One proton and three neutrons in the 0f7/2 shell with a quadrupole force: bounds on the lowest I = 1, T = 1 level

One proton and three neutrons occupy one j = 7/2 orbit, a finite basis of 16 states. In MeV,
H = −n₀ − 0.81 n₁ − 0.47 n₂ − 0.05 n₃ + 0.33 n₄ + 0.52 n₅ + 0.33 n₆ − 0.47 n₇,
where n_J counts the pairs of angular momentum J = 0, …, 7 (isospin 1 for even J, 0 for odd). The pair energies are those of a pure quadrupole–quadrupole attraction, rounded. Bound E, the lowest of the three levels with total spin I = 1 and isospin T = 1.

Bounds are rounded outwards (lower ones down, upper ones up). Gaps and percentages come from the printed numbers.

⟨H⟩ depends only on the mean n_J ≥ 0, so minimizing it under any conditions that every state obeys bounds E from below. There are 4·3/2 = 6 pairs, so E ≥ 6·(−1) = −6. Written as a sum over pairs, T² fixes Y = n₀ + n₂ + n₄ + n₆ at T(T + 1)/2 + 3·4·2/8 = 4. Likewise I² fixes X = 2 n₁ + 6 n₂ + 12 n₃ + 20 n₄ + 30 n₅ + 42 n₆ + 56 n₇ at I(I + 1) + 4·2·j(j + 1) = 2 + 126 = 128. These sum rules give −4.44, at n₀ = 76/21, n₆ = 8/21 and n₇ = 2.

The square of the rank-k multipole operator (k = 2, …, 7) can't be negative. Recoupled into pairs, it is G_k = 4 + 2 Σ R_k(J) n_J ≥ 0, with R_k(J) = −8(−1)^J{7/2 7/2 J; 7/2 7/2 k} (a 6j symbol). The isovector one (k ≥ 1) is G′_k = 12 + 2 (Σ_(J even) − 3 Σ_(J odd)) R_k(J) n_J ≥ 0. The SO(5) quasi-spin Casimir gives n₀ = [(4 − v)(18 − v)/4 + t(t + 1) − 2]/8 at seniority v and reduced isospin t. State counting allows (v, t) = (2, 0) and (4, 1), with n₀ = 3/4 and 0, so n₀ ≤ 3/4.

Of these 14 inequalities the minimum violates five. Each step imposes the violated one that raises the bound most. Only the closest runners-up are named, and bounds come from the unrounded minima.
1. Imposing n₀ ≤ 3/4 gives E ≥ −3.24, at n₀ = 3/4, n₁ ≈ 0.06481, n₂ = 13/4 and n₇ ≈ 1.935. In its place, G₇ (which was −3.2) would give −3.36, G₃ (which was −2.8) would give −3.90 and G′₁ (which was −4.3) would give −4.01.
2. G′₁ = 12 − (126 n₀ − 354 n₁ + 102 n₂ − 234 n₃ + 46 n₄ − 18 n₅ − 42 n₆ + 294 n₇)/63 is −3.43 there. Imposing G′₁ ≥ 0 gives E ≥ −3.03, at n₀ = 3/4, n₁ = 17/54, n₂ = 23/8, n₆ = 3/8 and n₇ = 91/54. In its place, G₇ (which was −0.43) would give −3.12.
Now all 14 hold. The linear program's multipliers give a certificate, in which no term after the first is negative in this sector. Using Σ n_J = 6,
H = −6533/2160 + (941/1350) n₃ + (22/45) n₄ + (623/540) n₅ + (119/300) (3/4 − n₀) + (301/4800) G′₁ + (3893/5400) (Y − 4) + (197/10800) (X − 128) ≥ −6533/2160.
Leaving out one group at a time, the linear program falls to −3.23 without seniority and to −3.12 without the G′_k, and can spare the even-rank G_k or the odd-rank G_k.

Trial states in this sector bound E from above. The best I = 1, T = 1 vector in 41 determinants (8 ms), with n_J ≈ 0.17, 0.58, 2.35, 0.42, 0.47, 0.01, 1.02, 0.98, gives E ≤ −1.72. (A state of greatest G₂ does as well, to two decimals.) The best vector's excess of 1.31 MeV over −3.03 comes from the certificate's terms (multiplier times value in the unrounded state), led by (301/4800)·8.44 for G′₁ (40%), (941/1350)·0.420 for n₃ (22%), (119/300)·0.584 for (3/4 − n₀) (18%) and (22/45)·0.470 for n₄ (18%).

For O of the form a†a†a† (T1) or a†a†a (T2), the three-body terms of O†O + OO† ≥ 0 cancel, which leaves 37 matrix conditions on the n_J, of size ≤ 8. Step 2 violates five, above all T2 at rank 7/2 and isospin 1/2. That one implies −61 n₀ + 248 n₁ − 32 n₂ + 149 n₃ + 17 n₄ + 44 n₅ + 60 n₆ − 23 n₇ ≥ 0, where step 2 has −76, and this cut alone gives −2.87. With all 37, a minimum (uncertified) has n_J ≈ 0.75, 0.57, 2.50, 0.00, 0.00, 0.00, 0.75, 1.43.
conditions | E ≥ | gap | time
sum rules | −4.44 | 133% | <1 ms
linear program | −3.03 | 64% | 1 ms
+ T1 | −3.03 | 64% | 20 ms
+ T2 | −2.81 | 53% | 40 ms
Gaps to the upper bound are shares of the 2.05 MeV of binding below 0.33, the mean energy of all T = 1 states. So −2.81 ≤ E ≤ −1.72 MeV, with the lower bound from the T2 row, whose own certificate isn't printed.

Adding ⟨H⟩ ≤ −1.72 and extremizing each n_J encloses its mean in the true lowest state.
J | linear program | + T1, T2
0 | 0.00 to 0.75 | 0.00 to 0.75
1 | 0.00 to 1.51 | 0.00 to 1.24
2 | 0.79 to 3.75 | 0.87 to 3.31
3 | 0.00 to 1.13 | 0.00 to 1.13
4 | 0.00 to 2.14 | 0.00 to 2.14
5 | 0.00 to 1.01 | 0.00 to 0.81
6 | 0.00 to 2.04 | 0.00 to 1.62
7 | 0.49 to 1.69 | 0.69 to 1.49
An average state of this isospin has n₂ = 5/7, so the lowest one has at least 1.2 times as many J = 2 pairs.